Ising model on the sodalite net, with J₁, J₂, J₄, J₅ and h

The infinite sodalite net has sites (2,1,0), (1,2,0), (2,0,1), (0,2,1), (1,0,2), (0,1,2), repeated with periods (2,2,2), (2,−2,2) and (−2,2,2), with metric R² = x² + y² + z². Each site has a spin σ = ±1, and H = Σ J σᵢσⱼ − Σ h σᵢ, counting each pair once, with couplings labelled by symmetry class.

class | R² | example | pairs per site
1 | 2 | (2,1,0) to (1,2,0) | 2
2 | 4 | (2,−1,0) to (2,1,0) | 1
4 | 8 | (2,1,0) to (0,1,2) | 2
5 | 10 | (−2,1,0) to (1,2,0) | 4

Bound the ground-state energy per site, E₀, for (J₁, J₂, J₄, J₅, h) = (5, −1, −1, −1, 10), (3, 2, 1, 1, 21), (5, 1, −1, 1, 29), (10, 3, −1, −3, 16), (−4, 1, 1, 1, 2) and (6, −4, 1, −2, 6).

With spatial averages M = ⟨σ⟩ and C = ⟨σᵢσⱼ⟩, the energy per site is E = 2J₁C₁ + J₂C₂ + 2J₄C₄ + 4J₅C₅ − hM. An inequality that holds in every state of a small cluster can be averaged over all the cluster's symmetry images. That makes it a linear constraint on these moments in any configuration, periodic or not. Below, a, b, c, … are the values on a cluster's sites, in order, and brackets give the classes of their pairs. Each step adds a constraint that the last optimum violates, and minimizes E again. The steps were picked from a wider search, with the final certificate known.

For (5, −1, −1, −1, 10), E = −10M + 10C₁ − C₂ − 2C₄ − 4C₅. Term by term, E ≥ −27 at the moments (M, C₁, C₂, C₄, C₅) = (1, −1, 1, 1, 1).
On the pair a (2,1,0), b (1,2,0) [in class 1], L₁ = ⟨(1−a)(1−b)⟩ = 1 − 2M + C₁ ≥ 0. It was −2 at the last optimum; now linear programming gives E ≥ −17 at (0, −1, 1, 1, 1).
On the triangle a (2,−1,0), b (2,1,0), c (1,2,0) [bc in class 1; ab in 2; ac in 5], ⟨(b+c−a)²⟩ = 3 + 2C₁ − 2C₂ − 2C₅ ≥ 1, as the sum is odd, so L₂ = 1 + C₁ − C₂ − C₅ ≥ 0. It was −2; now E ≥ −15 at (0, −1, −1, 1, 1).
On (2,−1,0), (2,1,0), (2,0,1) [ac, bc in 1; ab in 2], (a+b+c)² ≥ 1 gives L₃ = 1 + 2C₁ + C₂ ≥ 0. It was −2; now E ≥ −37/3 at (1/3, −1/3, −1/3, 1, 1).
On (2,−1,0), (1,2,0), (3,2,0) [bc in 2; ab, ac in 5], (b+c−a)² ≥ 1 gives L₄ = 1 + C₂ − 2C₅ ≥ 0. It was −4/3; now E ≥ −23/2 at (1/4, −1/2, 0, 1, 1/2).
On the tetrahedron a (1,−2,0), b (2,1,0), c (2,0,1), d (1,0,2) [bc, cd in 1; ac, bd in a further class 3, with R² = 6; ad in 4; ab in 5], ⟨(b+c+d−a−1)²⟩ = 5 − 4M + 4C₁ − 2C₄ − 2C₅ ≥ 1, so L₅ = 2 − 2M + 2C₁ − C₄ − C₅ ≥ 0. It was −1; now E ≥ −19/2 at (1/4, −1/2, 0, 0, 1/2).
On the square a (2,0,−1), b (2,−1,0), c (2,1,0), d (2,0,1) [ab, ac, bd, cd in 1; ad, bc in 2], ⟨(a+b+c+d−1)²⟩ = 5 − 8M + 8C₁ + 4C₂ ≥ 1, so L₆ = 1 − 2M + 2C₁ + C₂ ≥ 0. It was −1/2; now E ≥ −9 at (2/5, −1/5, 1/5, 1/5, 3/5).
The certificate is E + 9 = 2L₁ + 2L₂ + 2L₅ + L₆, in which no term is negative. From above, a search of periodic cells suggests σ = −1 only where 3x + z ≡ 1, 7 mod 8 (12-site cell). Per cell 16 of 24, 4 of 12, 8 of 24 and 16 of 48 pairs are antiparallel, and the moments are (1/3, −1/3, 1/3, 1/3, 1/3), so E₀ = −9.
Relative to the ordering energy (a uniformly random configuration’s energy minus this one’s), 9, the gap went 200%, 89%, 67%, 37%, 28%, 5.6%, 0, and dropping one constraint reopens it to 22% (L₁), 44% (L₂), 18% (L₅) or 5.6% (L₆). The simpler choice of σ = −1 only where x ≡ 1 mod 2 (6-site cell) has moments (1/3, −1/3, 1, 1, −1/3), so the certificate's nonzero term is L₆ = 2/3, and it lies 2/3 above the lower bound.

For (3, 2, 1, 1, 21), E = −21M + 6C₁ + 2C₂ + 2C₄ + 4C₅. With L₁ to L₆, E ≥ −23 at (1, 1, −1, −1, −1).
On (−2,1,0), (1,2,0) [in class 5], L₇ = ⟨(1−a)(1−b)⟩ = 1 − 2M + C₅ ≥ 0. It was −2; now E ≥ −40/3 at (2/3, 1/3, −1/3, −1, 1/3).
On (2,1,0), (0,1,2) [in class 4], L₈ = ⟨(1−a)(1−b)⟩ = 1 − 2M + C₄ ≥ 0. It was −4/3; now E ≥ −32/3 at (2/3, 1/3, −1/3, 1/3, 1/3).
On (2,−1,0), (2,1,0) [in class 2], L₉ = ⟨(1−a)(1−b)⟩ = 1 − 2M + C₂ ≥ 0. It was −2/3; now E ≥ −21/2 at (1/2, 0, 0, 0, 0).
The certificate is E + 21/2 = (5/2)L₁ + (7/4)L₆ + 4L₇ + 2L₈ + (1/4)L₉. Take σ = −1 only at (3,2,0), (2,0,1), (0,1,2), with periods (4,0,0), (0,4,0), (0,0,4) (12-site cell). Per cell 12 of 24, 6 of 12, 12 of 24 and 24 of 48 pairs are antiparallel, which matches the optimum, so E₀ = −21/2.
Relative to the ordering energy, 21/2, the gap went 119%, 27%, 1.6%, 0, and dropping one constraint reopens it to 8.6% (L₁), 11% (L₆), 43% (L₇), 19% (L₈) or 1.6% (L₉). For general couplings the multipliers are (h − 2J₂ − 4J₄ − 8J₅)/2 on L₁, (4J₁ + 2J₂ + 4J₄ + 8J₅ − h)/4 on L₆, 4J₅ on L₇, 2J₄ on L₈ and (2J₂ + h − 4J₁ − 4J₄ − 8J₅)/4 on L₉. Varying J₂ alone, the proof holds for 3/2 ≤ J₂ ≤ 9/2. Below 3/2 the structure is beaten by σ = −1 only at (1,2,0), (3,2,0), (2,0,1), (0,1,2), (0,3,2), (2,0,3), with periods (4,0,0), (0,4,0), (0,0,4) (12-site cell), with moments (0, −1, 1, −1, −1).

For (5, 1, −1, 1, 29), E = −29M + 10C₁ + C₂ − 2C₄ + 4C₅. With L₁ to L₉, E ≥ −33/2 at (1/2, 0, 0, 1, 0).
On a (2,0,−1), b (2,−1,0), c (2,1,0), d (1,2,0), e (3,2,0), f (2,0,1), g (0,2,1), add these lines, whose means follow the arrows:
  −f − 2g − 3(a + b + c) − 4(d + e) → −20M
  2dg + ab + ac + bf + cd + ce + cf → 8C₁
  2de + af + bc → 4C₂
  −2fg → −2C₄
  2eg + bd + be → 4C₅
  ad + ae − (df + ef) → 0, in class 3
Over 2⁷ states the least sum is −10, so L₁₀ = 5 − 10M + 4C₁ + 2C₂ − C₄ + 2C₅ ≥ 0. It was −1; now E ≥ −49/3 at (2/3, 1/3, 1/3, 1, 1/3).
The certificate is E + 49/3 = (28/3)L₁ + (11/3)L₇ + (2/3)L₉ + (1/6)L₁₀ + (11/6)(1 − C₄). Take σ = −1 only where x ≡ 1 mod 4 (12-site cell). Per cell 8 of 24, 4 of 12, 0 of 24 and 16 of 48 pairs are antiparallel, which matches the optimum, so E₀ = −49/3.
Relative to the ordering energy, 49/3, the gap went 1.0%, 0, and dropping one constraint reopens it to 10% (L₁), 22% (L₇), 1.6% (L₉) or 1.0% (L₁₀). For general couplings the multipliers are (2h − 2J₁ − 4J₂ − 16J₅)/3 on L₁, (4J₅ + h − 4J₁ − 2J₂)/3 on L₇, (J₂ + h − 4J₁ − 8J₅)/3 on L₉, (4J₁ + 2J₂ + 8J₅ − h)/6 on L₁₀ and (h − 4J₁ − 2J₂ − 12J₄ − 8J₅)/6 on (1 − C₄). Varying h alone, the proof holds for 27 ≤ h ≤ 30. Above 30 the structure is beaten by σ = +1 everywhere, with moments (1, 1, 1, 1, 1).

For (10, 3, −1, −3, 16), E = −16M + 20C₁ + 3C₂ − 2C₄ − 12C₅. With L₁ to L₁₀, E ≥ −87/5 at (2/5, −1/5, 1/5, 1/5, 3/5).
On a (2,−1,0), b (2,1,0), c (1,2,0), d (3,2,0) [bc, bd in 1; ab, cd in 2; ac, ad in 5], ⟨(b+c+d−a−1)²⟩ = 5 − 4M + 4C₁ − 4C₅ ≥ 1, so L₁₁ = 1 − M + C₁ − C₅ ≥ 0. It was −1/5; now E ≥ −17 at (0, −1/2, 0, 1/2, 1/2).
On (−1,2,0), (2,3,0), (2,0,1) [ab, bc in 5; ac in a further class 7, with R² = 14], (a−b+c)² ≥ 1 gives 1 − 2C₅ + C₇ ≥ 0. On a (2,−1,0), b (1,2,0), c (2,0,1), d (0,2,1), e (1,0,2) [ac, bd, ce in 1; ae, bc, de in 3; be, cd in 4; ab in 5; ad in 7], ⟨(a−b+c−d+e)²⟩ = 5 + 6C₁ − 4C₄ − 2C₅ − 2C₃ − 2C₇ ≥ 1, so 2 + 3C₁ − 2C₄ − C₅ − C₃ − C₇ ≥ 0. On a (2,0,−1), b (2,1,0), c (1,2,0), d (3,2,0), e (2,0,1) [ab, bc, bd, be in 1; ae, cd in 2; ac, ad, ce, de in 3], ⟨(a+2b+c+d+e−1)²⟩ = 9 − 12M + 16C₁ + 4C₂ + 8C₃ ≥ 1, so 2 − 3M + 4C₁ + C₂ + 2C₃ ≥ 0. Adding these three with weights 2, 2 and 1 cancels C₃ and C₇ and leaves L₁₂ = 8 − 3M + 10C₁ + C₂ − 4C₄ − 6C₅ ≥ 0. It was −2; now E ≥ −16 at (1/4, −3/8, 1/4, 3/8, 3/8).
The certificate is E + 16 = (1/2)L₂ + 3L₆ + (17/2)L₁₁ + (1/2)L₁₂. Take σ = −1 only at (1,0,−2), (2,0,−1), (−2,1,0), (−1,2,0), (1,2,0), (2,3,0), (0,−2,1), (2,0,1), (0,−1,2), (3,0,2), (0,1,2), (0,2,3), with periods (4,4,0), (4,0,4), (0,4,4) (24-site cell). Per cell 36 of 48, 12 of 24, 24 of 48 and 24 of 96 pairs are antiparallel, and the moments are (0, −1/2, 0, 0, 1/2), so E₀ = −16.
Relative to the ordering energy, 16, the gap went 8.8%, 6.3%, 0, and dropping one constraint reopens it to 3.1% (L₂), 10% (L₆), 8.8% (L₁₁) or 6.3% (L₁₂). The simpler choice of σ = −1 only where 3x + z ≡ 1, 7 mod 8 (12-site cell) has moments (1/3, −1/3, 1/3, 1/3, 1/3), so the certificate's nonzero term is L₁₂ = 2/3, and it lies (1/2)·(2/3) = 1/3 above the lower bound.

For (−4, 1, 1, 1, 2), E = −2M − 8C₁ + C₂ + 2C₄ + 4C₅. With L₁ to L₁₂, E ≥ −15 at (0, 1, −1, −1, −1).
On the sites of L₃, (a+b−c)² ≥ 1 gives L₁₃ = 1 − 2C₁ + C₂ ≥ 0. It was −2; now E ≥ −13 at (0, 1, 1, −1, −1).
On the sites of L₂, (a−b+c)² ≥ 1 gives L₁₄ = 1 − C₁ − C₂ + C₅ ≥ 0. It was −2; now E ≥ −9 at (0, 1/3, −1/3, −1, −1).
On the sites of L₄, (a+b+c)² ≥ 1 gives L₁₅ = 1 + C₂ + 2C₅ ≥ 0. It was −4/3; now E ≥ −8 at (0, 1/2, 0, −1, −1/2).
On the tetrahedron a (0,2,1), b (1,2,0), c (1,0,2), d (−2,0,1) [ab in 1; bc, da in 4; cd in 5], one of a = b, b ≠ c, c ≠ d, d ≠ a must fail. Their failure rates obey (1 − C₁)/2 + 2(1 + C₄)/2 + (1 + C₅)/2 ≥ 1, or L₁₆ = 2 − C₁ + 2C₄ + C₅ ≥ 0. It was −1; now E ≥ −15/2 at (1/4, 1/2, 0, −1/2, −1/2).
On the sites of L₁₁, ⟨(a−b+c+d−1)²⟩ = 5 − 4M − 4C₁ + 4C₅ ≥ 1, so L₁₇ = 1 − M − C₁ + C₅ ≥ 0. It was −1/4; now E ≥ −7 at (1/5, 3/5, 1/5, −3/5, −1/5).
On a (2,0,−1), b (2,1,0), c (−1,2,0), d (1,2,0), e (3,2,0), f (2,3,0), g (2,0,1), k (1,0,2), add:
  −(ab + bd + be + df + gk) → −5C₁
  de − cd → 0, in class 2
  2dk → 2C₄
  ak + cf + fg → 3C₅
  ad + ae − (bk + dg) → 0, in class 3
  ek − ck → 0, in a further class 6, with R² = 12
  cg − fk → 0, in class 7
Over 2⁸ states the least sum is −4, so L₁₈ = 4 − 5C₁ + 2C₄ + 3C₅ ≥ 0. It was −4/5; now E ≥ −19/3 at (1/3, 2/3, 1/3, −1/3, 0).
On a (2,−1,0), b (1,2,0), c (2,0,1), d (0,2,1), e (1,0,2) [ac, bd, ce in 1; ae, bc, de in 3; be, cd in 4; ab in 5; ad in 7], ⟨(a+b−c−d+e)²⟩ = 5 − 6C₁ + 4C₄ + 2C₅ − 2C₃ − 2C₇ ≥ 1, so 2 − 3C₁ + 2C₄ + C₅ − C₃ − C₇ ≥ 0. On a (2,0,−1), b (2,1,0), c (1,2,0), d (3,2,0), e (2,0,1) [ab, bc, bd, be in 1; ae, cd in 2; ac, ad, ce, de in 3], ⟨(a−2b+c+d+e−1)²⟩ = 9 − 4M − 16C₁ + 4C₂ + 8C₃ ≥ 1, so 2 − M − 4C₁ + C₂ + 2C₃ ≥ 0. On a (2,0,−1), b (−1,2,0), c (1,2,0), d (2,3,0), e (2,0,1) [cd in 1; ae, bc in 2; ac, ce in 3; ad, bd, de in 5; ab, be in 7], ⟨(a+b−c+2d+e−1)²⟩ = 9 − 8M − 4C₁ + 12C₅ − 4C₃ + 4C₇ ≥ 1, so 2 − 2M − C₁ + 3C₅ − C₃ + C₇ ≥ 0. Adding these three cancels C₃ and C₇ and leaves L₁₉ = 6 − 3M − 8C₁ + C₂ + 2C₄ + 4C₅ ≥ 0. It was −2/3; now E ≥ −6 at (0, 1/2, 0, 0, −1/2).
The certificate is E + 6 = (1/2)L₁₃ + (1/2)L₁₇ + (1/2)L₁₈ + (1/2)L₁₉. Take σ = −1 only where x + y − z ≡ 1, 3 mod 8 (24-site cell). Per cell 12 of 48, 12 of 24, 24 of 48 and 72 of 96 pairs are antiparallel, which matches the optimum, so E₀ = −6.
Relative to the ordering energy, 6, the gap went 150%, 117%, 50%, 33%, 25%, 17%, 5.6%, 0, and dropping one constraint reopens it to 11% (L₁₃), 5.6% (L₁₈) or 5.6% (L₁₉). Dropping just L₁₇ costs nothing. For general couplings the multipliers are (J₂ + 2J₅ − J₁ − 4J₄ − h)/2 on L₁₃, −J₁ − J₂ − J₄ − 2J₅ on L₁₄, (3J₁ + 3J₂ − 6J₄ + 18J₅ − h)/2 on L₁₇, (J₁ + J₂ + 6J₅ − h)/2 on L₁₈ and (2J₄ + h − J₁ − J₂ − 6J₅)/2 on L₁₉. Varying h alone, the proof holds for 1 ≤ h ≤ 3.

For (6, −4, 1, −2, 6), E = −6M + 12C₁ − 4C₂ + 2C₄ − 8C₅. With L₁ to L₁₉, E ≥ −12 at (0, −1/2, 0, −1, 1/2).
On a (2,0,−1), b (2,−1,0), c (2,1,0), d (1,2,0), e (3,2,0), f (2,0,1), g (1,0,2), k (0,1,2), add:
  5(cd + gk) + 4(ab + ce) + cf + fg − 4ac → 16C₁
  4de − 4bc → 0, in class 2
  5(ck + dg) → 10C₄
  −4(ag + bd + be) → −12C₅
  5(cg + dk) + df + fk − 4(ad + ae + bg) → 0, in class 3
  4eg − 4bk → 0, in class 6
  4ek − 4ak → 0, in class 7
Over 2⁸ states the least sum is −14, so L₂₀ = 7 + 8C₁ + 5C₄ − 6C₅ ≥ 0. It was −5; now E ≥ −184/17 at (5/17, −6/17, 5/17, −7/17, 6/17).
On a cluster of 12 sites, optimized weights (not listed), checked on all 2¹² states, give L₂₁ = 9 − 10M + 12C₁ − C₂ + 2C₄ − 6C₅ ≥ 0. It was −24/17; now E ≥ −10 at (0, −1, 1, −1, −1).
The certificate is E + 10 = (86/25)L₂ + (1/25)L₃ + (4/25)L₂₀ + (3/5)L₂₁. Take σ = −1 only at (1,2,0), (3,2,0), (2,0,1), (0,1,2), (0,3,2), (2,0,3), with periods (4,0,0), (0,4,0), (0,0,4) (12-site cell). Per cell 24 of 24, 0 of 12, 24 of 24 and 48 of 48 pairs are antiparallel, which matches the optimum, so E₀ = −10.
Relative to the ordering energy, 10, the gap went 20%, 8.2%, 0, and dropping one constraint reopens it to 39% (L₂), 8.0% (L₂₀) or 8.2% (L₂₁). Dropping just L₃ costs nothing. The simpler choice of σ = −1 only where x ≡ 1 mod 2 (6-site cell) has moments (1/3, −1/3, 1, 1, −1/3), so the certificate's nonzero terms are L₃ = 4/3, L₂₀ = 34/3 and L₂₁ = 14/3, and it lies (1/25)·(4/3) + (4/25)·(34/3) + (3/5)·(14/3) = 14/3 above the lower bound.

The searches whose results were kept took 3 s.